Building the Kantorovich potential of three electrons on 12 sites of a square lattice

A finite lattice model has three electrons, at most two per site. The sites are A (2,0), B (4,0), C (1,1), D (3,1), E (4,1), F (0,2), G (1,2), H (2,2), J (3,2), K (4,2), L (2,3), M (3,3):

      A   B
    C   D E
  F G H J K
      L M

The Coulomb pair energy 36/r is rounded to w = 36, 25, 18, 16, 13, 12, 11, 10, 9, 9, 8 at squared distances r² = 1, 2, 4, 5, 8, 9, 10, 13, 16, 17, 20. A pair on one site has w = 50. The mean occupations are ρ = A 0.2, B 0.3, C 0.4, D 0.1, E 0.3, F 0.3, G 0.2, H 0.1, J 0.3, K 0.2, L 0.2, M 0.4. A plan is a mixture of configurations (lists of occupied sites) with these means, and V is the least mean repulsion of any plan. No quantum state with these occupations has less.

The pair energies are
   A  B  C  D  E  F  G  H  J  K  L  M
A 50 18 25 25 16 13 16 18 16 13 12 11
B    50 11 25 36  8 10 13 16 18 10 11
C       50 18 12 25 36 25 16 11 16 13
D          50 36 11 16 25 36 25 16 18
E             50  9 11 16 25 36 13 16
F                50 36 18 12  9 16 11
G                   50 36 18 12 25 16
H                      50 36 18 36 25
J                         50 36 25 36
K                            50 16 25
L                               50 36
M                                  50

Given any potential u on the sites, call a configuration's repulsion minus its sum of u its net energy. If c is the lowest of the 352 net energies, averaging gives V ≥ c + Σ u_i ρ_i. Start from the Fermi–Amaldi potential, 2/3 of Σ_j w_ij ρ_j, rounded: u = A 37, B 38, C 44, D 47, E 45, F 37, G 46, H 49, J 52, K 44, L 44, M 46. The lowest are CEM, EGM, with c = 41 − 44 − 45 − 46 = −94, so V ≥ −94 + 131.4 = 37.4.

If every lowest configuration has at most k electrons in a set S, but ρ(S) > k, raising u on S by δ gains δ(ρ(S) − k), until a fuller configuration ties. Each step scans many sets for an S with a large gain. It lists the configurations that are lowest, then one that ties with them soonest and its present net energy.
1. S = ADHK has ρ = 0.6 but gets none from CEM, EGM. AGK has 2 there, at 41 − 37 − 46 − 44 = −86, so δ = 8/2 = 4. Now u = (41, 38, 44, 51, 45, 37, 46, 53, 52, 48, 44, 46), c = −94, V ≥ 39.8.
2. S = BHJL has ρ = 0.9 but gets none from AGK, CEM, DFM, EGM. AHK has 1 there, at 49 − 41 − 53 − 48 = −93, so δ = 1. Now u = (41, 39, 44, 51, 45, 37, 46, 54, 53, 48, 45, 46), c = −94, V ≥ 40.7.
3. S = ACFGHJLM has ρ = 2.1 but gets 2 from AGK, AHK, BCM, BGJ, BGM, CEM, CKL, DFM, EGM, FHK. AFJ has 3 there, at 41 − 41 − 37 − 53 = −90, so δ = 4. Now u = (45, 39, 48, 51, 45, 41, 50, 58, 57, 48, 49, 50), c = −102, V ≥ 41.1.
4. S = BEFL has ρ = 1.1 but gets at most 1 from AFJ, AGJ, AGK, AGM, AHK, BCM, BGJ, BGM, CEM, CKL, DFM, EGM, FHK. BFJ has 2 there, at 36 − 39 − 41 − 57 = −101, so δ = 1. Now u = (45, 40, 48, 51, 46, 42, 50, 58, 57, 48, 50, 50), c = −103, V ≥ 41.2.
5. S = ABDEK has ρ = 1.1 but gets 1 from AFJ, BCM, BFJ, BGJ, BGM, CEL, CEM, CKL, DFM, EFH, EGM, FHK. AGK has 2 there, at 41 − 45 − 50 − 48 = −102, so δ = 1. Now u = (46, 41, 48, 52, 47, 42, 50, 58, 57, 49, 50, 50), c = −104, V ≥ 41.3.

The lowest configurations can now be mixed into ρ, and such a plan attains the bound:
probability | configuration | repulsion | sum of u
0.2 | BGJ | 10 + 16 + 18 = 44 | 148
0.2 | CEM | 12 + 13 + 16 = 41 | 145
0.1 | AFJ | 13 + 16 + 12 = 41 | 145
0.1 | AKL | 13 + 12 + 16 = 41 | 145
0.1 | BCM | 11 + 11 + 13 = 35 | 139
0.1 | CKL | 11 + 16 + 16 = 43 | 147
0.1 | DFM | 11 + 18 + 11 = 40 | 144
0.1 | EFH | 9 + 16 + 18 = 43 | 147
Hence V = 0.2·44 + 0.2·41 + 0.1·41 + 0.1·41 + 0.1·35 + 0.1·43 + 0.1·40 + 0.1·43 = 41.3, which is 57.5 below the mean field, ½Σ_ij w_ij ρ_i ρ_j = 98.8. Relative to that 57.5, the gap was 6.8% initially, 2.6% after step 1, 0.35% after step 3 and 0.17% after step 4.